Ground-state bootstrap of three planar rotors with ferromagnetic coupling

The angles φⱼ have period 2π, and nⱼ = −i ∂/∂φⱼ has no cut-off. H = n₁² + 2n₂² + n₃² + V, with
  V = cos φ₁ − 4 cos φ₂ + 2 cos φ₃ − 2 cos(φ₁ − φ₃) − 2 cos(φ₁ − φ₂) − 2 cos(φ₂ − φ₃).
Bound the ground energy E₀ on both sides.

Bounds, including derived ones, are rounded outwards (lower ones down, upper ones up). Gaps and growth factors come from the printed numbers.

The ground state is invariant under (φ₁, φ₂, φ₃) → (−φ₁, −φ₂, −φ₃). For an angle θ, write i[H, θ] = 2κm with [θ, m] = i, and V′ = i[m, V]. The stationarity of m sin tθ is the recursion 2κt⟨m cos tθ m⟩ = ⟨V′ sin tθ⟩ − ½κt³⟨cos tθ⟩. For instance, at t = 1:
  θ = φ₁: κ = 1, m = n₁, V′ = −sin φ₁ + 2 sin(φ₁ − φ₃) + 2 sin(φ₁ − φ₂)
    ⟨m cos θ m⟩ = −0.25 − 0.25⟨cos φ₁⟩ + 0.5⟨cos φ₂⟩ + 0.5⟨cos φ₃⟩ + 0.25⟨cos 2φ₁⟩ − 0.5⟨cos(2φ₁ − φ₃)⟩ − 0.5⟨cos(2φ₁ − φ₂)⟩
  θ = φ₁ − φ₃: κ = 2, m = 0.5n₁ − 0.5n₃, V′ = −0.5 sin φ₁ + sin φ₃ + 2 sin(φ₁ − φ₃) + sin(φ₁ − φ₂) + sin(φ₂ − φ₃)
    ⟨m cos θ m⟩ = (4 − 2⟨cos φ₁⟩ − ⟨cos φ₃⟩ − 4⟨cos(φ₁ − φ₃)⟩ + 2⟨cos(φ₁ − φ₂)⟩ + 2⟨cos(φ₂ − φ₃)⟩ + ⟨cos(2φ₁ − φ₃)⟩ + 2⟨cos(φ₁ − 2φ₃)⟩ − 4⟨cos(2φ₁ − 2φ₃)⟩ − 2⟨cos(2φ₁ − φ₂ − φ₃)⟩ − 2⟨cos(φ₁ + φ₂ − 2φ₃)⟩)/16
  θ = φ₁ − φ₂: κ = 3, m = (n₁ − 2n₂)/3, V′ = (−sin φ₁ − 8 sin φ₂ + 2 sin(φ₁ − φ₃) + 6 sin(φ₁ − φ₂) − 4 sin(φ₂ − φ₃))/3
    ⟨m cos θ m⟩ = (6 + 8⟨cos φ₁⟩ − ⟨cos φ₂⟩ + 4⟨cos(φ₁ − φ₃)⟩ − 9⟨cos(φ₁ − φ₂)⟩ + 2⟨cos(φ₂ − φ₃)⟩ + ⟨cos(2φ₁ − φ₂)⟩ − 8⟨cos(φ₁ − 2φ₂)⟩ − 2⟨cos(2φ₁ − φ₂ − φ₃)⟩ − 6⟨cos(2φ₁ − 2φ₂)⟩ − 4⟨cos(φ₁ − 2φ₂ + φ₃)⟩)/36

For a real periodic F, H is the local energy ε = (H exp F)/exp F plus a positive form in the operators ∂ⱼ − ∂ⱼF. Take
  F = −0.2 cos φ₁ + 0.78 cos φ₂ − 0.5 cos φ₃ + 0.56 cos(φ₁ − φ₃) + 0.36 cos(φ₁ − φ₂) + 0.35 cos(φ₂ − φ₃)
  ∂₁F = 0.2 sin φ₁ − 0.56 sin(φ₁ − φ₃) − 0.36 sin(φ₁ − φ₂)
  ∂₂F = −0.78 sin φ₂ + 0.36 sin(φ₁ − φ₂) − 0.35 sin(φ₂ − φ₃)
  ∂₃F = 0.5 sin φ₃ + 0.56 sin(φ₁ − φ₃) + 0.35 sin(φ₂ − φ₃)
  ε = −1.44515 + 0.5184 cos φ₁ − 2.193 cos φ₂ + 1.066 cos φ₃ + 0.02 cos 2φ₁ − 1.132 cos(φ₁ − φ₃) − 1.116 cos(φ₁ − φ₂) + 0.6084 cos 2φ₂ − 1.1516 cos(φ₂ − φ₃) + 0.125 cos 2φ₃ − 0.112 cos(2φ₁ − φ₃) − 0.072 cos(2φ₁ − φ₂) − 0.28 cos(φ₁ − 2φ₃) + 0.5616 cos(φ₁ − 2φ₂) + 0.546 cos(2φ₂ − φ₃) − 0.175 cos(φ₂ − 2φ₃) + 0.3136 cos(2φ₁ − 2φ₃) + 0.2016 cos(2φ₁ − φ₂ − φ₃) + 0.1944 cos(2φ₁ − 2φ₂) + 0.196 cos(φ₁ + φ₂ − 2φ₃) + 0.252 cos(φ₁ − 2φ₂ + φ₃) + 0.18375 cos(2φ₂ − 2φ₃)
A sum of squares proves ε ≥ −4.46, so E₀ ≥ −4.46.

At level L, an operator O combines products of up to L of V's exponentials, and of up to L − 1 with one nⱼ. Every state has ⟨O†O⟩ ≥ 0, and the ground state is stationary and has ⟨O†[H, O]⟩ ≥ 0 too. The least and greatest ⟨H⟩ that they allow bound E₀, by exactly checked semidefinite duals. The gap is from the lower bound to the best trial energy, relative to the energy gained from V, −E₀ ≈ 3.69.

L | operators | lower, from ⟨O†O⟩ alone | lower | upper | gap | seconds
1 | 16 | −4.44 | −4.24 | none | 0.15 | 0.2
2 | 94 | −3.761 | −3.706 | −2.61 | 0.0046 | 37

Trial states give E₀ ≤ −3.30 (a product state) and E₀ ≤ −3.689 (all |nⱼ| ≤ 9). With constraints left out at level 2:

restriction | lower | distance from the best trial energy grows by
no exponential multiplies an nⱼ | −3.81 | ×7.1
only multiples of one term's angle | −3.748 | ×3.5
no new operator uses φ₃ | −3.731 | ×2.5

The constraints bound other means too. The last two columns are uncertified.

mean of | certified at level 2, with ⟨H⟩ ≤ the trial energy | an optimum of ⟨O†O⟩ ≥ 0 at level 1 | product state
cos(φ₁ − φ₂) | [0.21, 0.37] | 0.39 | 0.28
cos(φ₁ − φ₃) | [0.626, 0.687] | 0.69 | 0.60
cos(φ₂ − φ₃) | [0.12, 0.27] | 0.28 | 0.17
cos φ₁ | [−0.31, −0.10] | −0.21 | −0.22

O = −sin φ₁ − 0.3 sin φ₂ − sin φ₃ + 0.1 sin(φ₁ − φ₃) − 0.1 sin(φ₁ − φ₂) + 0.1 sin(φ₂ − φ₃) has zero mean, ⟨O[H, O]⟩ ≤ 1.153 and ⟨O²⟩ ≥ 2.56, so E₁ − E₀ ≤ 0.451 (diagonalization gives 0.321). The harmonic approximation min V + ½Σω, with min V ≈ −7.712 and ω ≈ 1.27, 3.30, 4.78, gives −3.037, which is provably too high.